Temple and Schur bounds for Cr₄ as a butterfly

All 4 sites are Cr³⁺ (s = 3/2). H = Σ J Sᵢ·Sⱼ over 5 bonds (model values, cm⁻¹):
J = 25 on 1–3
J = 24 on 2–3
J = 20 on 1–4, 2–4
J = 12 on 1–2
Bound E(S), the lowest energy of total spin S, and find the ground state's spin.

Bounds are rounded outwards (lower ones down, upper ones up), and the terms of Schur's sum are rounded up. Errors and differences come from the printed numbers.

With S(…) summing spins, H is H₀ = 12 S₁·S₂ + 20 S(1,2)·S(3,4) plus V = 5 S₁·S₃ + 4 S₂·S₃. If S(1,2) and S(3,4) have spins a and b, H₀ has Kambe's levels ε = −4 a(a+1) − 10 b(b+1) + 10 S(S+1) − 45. Piece by piece,
  4 S₃·S(1,2) ≥ −4×(3/2)×(3 + 1) = −24
  S₁·S₃ ≥ −(3/2)×(3/2 + 1) = −3.75
Pairs in several pieces get their full J: 4 + 1 = 5 on 1–3. So V ≥ −24 − 3.75 = −27.75.

By Weyl, a sector's nth level is at least its nth ε − 27.75; ρ is this bound for n = 2. Its first Kambe state has ⟨H⟩ = η ≥ E, where each bond of V adds J × projection factors × the dot product of the groups it joins. V's squared elements w to other states follow from 6j symbols, and only nonzero ones are listed. Temple gives E ≥ η − Σw/(ρ − η) if η < ρ. The Schur complement gives E ≥ L if L < ρ and Σ w/(ε − 27.75 − L) ≤ η − L.

S = 0, 4 multiplets: (a, b) = (3, 3) at ε = −213, (2, 2) at −129, (1, 1) at −73, (0, 0) at −45.
  η = −213 + 5×(1/2)×(1/2)×(−12) + 4×(1/2)×(1/2)×(−12) = −240, and ρ = −156.75.
  To (2, 2) at −129: w = (5 − 4)²×63/80 = 0.7875
  Temple: E ≥ −240 − 0.7875/83.25 ≥ −240.00946.
  Schur: L = −240.00946 works, as 0.7875/83.25946 ≤ 0.009459 ≤ 0.00946.

S = 1, 9 multiplets: (a, b) = (3, 3) at ε = −193, (2, 3) at −169, (3, 2) at −133, (2, 2) at −109, …
  η = −193 + 5×(1/2)×(1/2)×(−11) + 4×(1/2)×(1/2)×(−11) = −217.75, and ρ = −196.75.
  To (2, 3) at −169: w = (5 − 4)²×1/4 = 0.25
  To (3, 2) at −133: w = (5 + 4)²×1/4 = 20.25
  To (2, 2) at −109: w = (5 − 4)²×7/10 = 0.7
  Temple: E ≥ −217.75 − 21.2/21 ≥ −218.75953.
  Schur: L = −218.12326 works, as 0.25/21.37326 + 20.25/57.37326 + 0.7/81.37326 ≤ 0.011697 + 0.352952 + 0.008603 = 0.373252 ≤ 0.37326.

Diagonalization certifies −240.0080775 ≤ E(0) ≤ −240.0080774. Errors from that upper end, relative to η − E ≈ −240 + 240.0080774 = 0.0080774, with Schur and Ritz keeping the lowest Kambe states exactly:
  Weyl: ≥ −240.75 (9185%)
  Temple: ≥ −240.00946 (17%)
  1 state: ≥ −240.00946 (17%), ≤ −240 (100%)
  2 states: ≥ −240.0080777 (<0.01%), ≤ −240.0080762 (0.015%)
Second-order perturbation theory, −240 − 0.7875/84 ≈ −240.00938, is too low by 16% of η − E.

For other spins Weyl gives E(2) ≥ −180.75 from (3, 3), E(3) ≥ −120.75 from (3, 3), E(4) ≥ −40.75 from (3, 3), and no less for the rest. So S = 0 is lowest, by between −218.12326 + 240.0080774 = 21.8848174 and −217.75 + 240.0080775 = 22.2580775 cm⁻¹.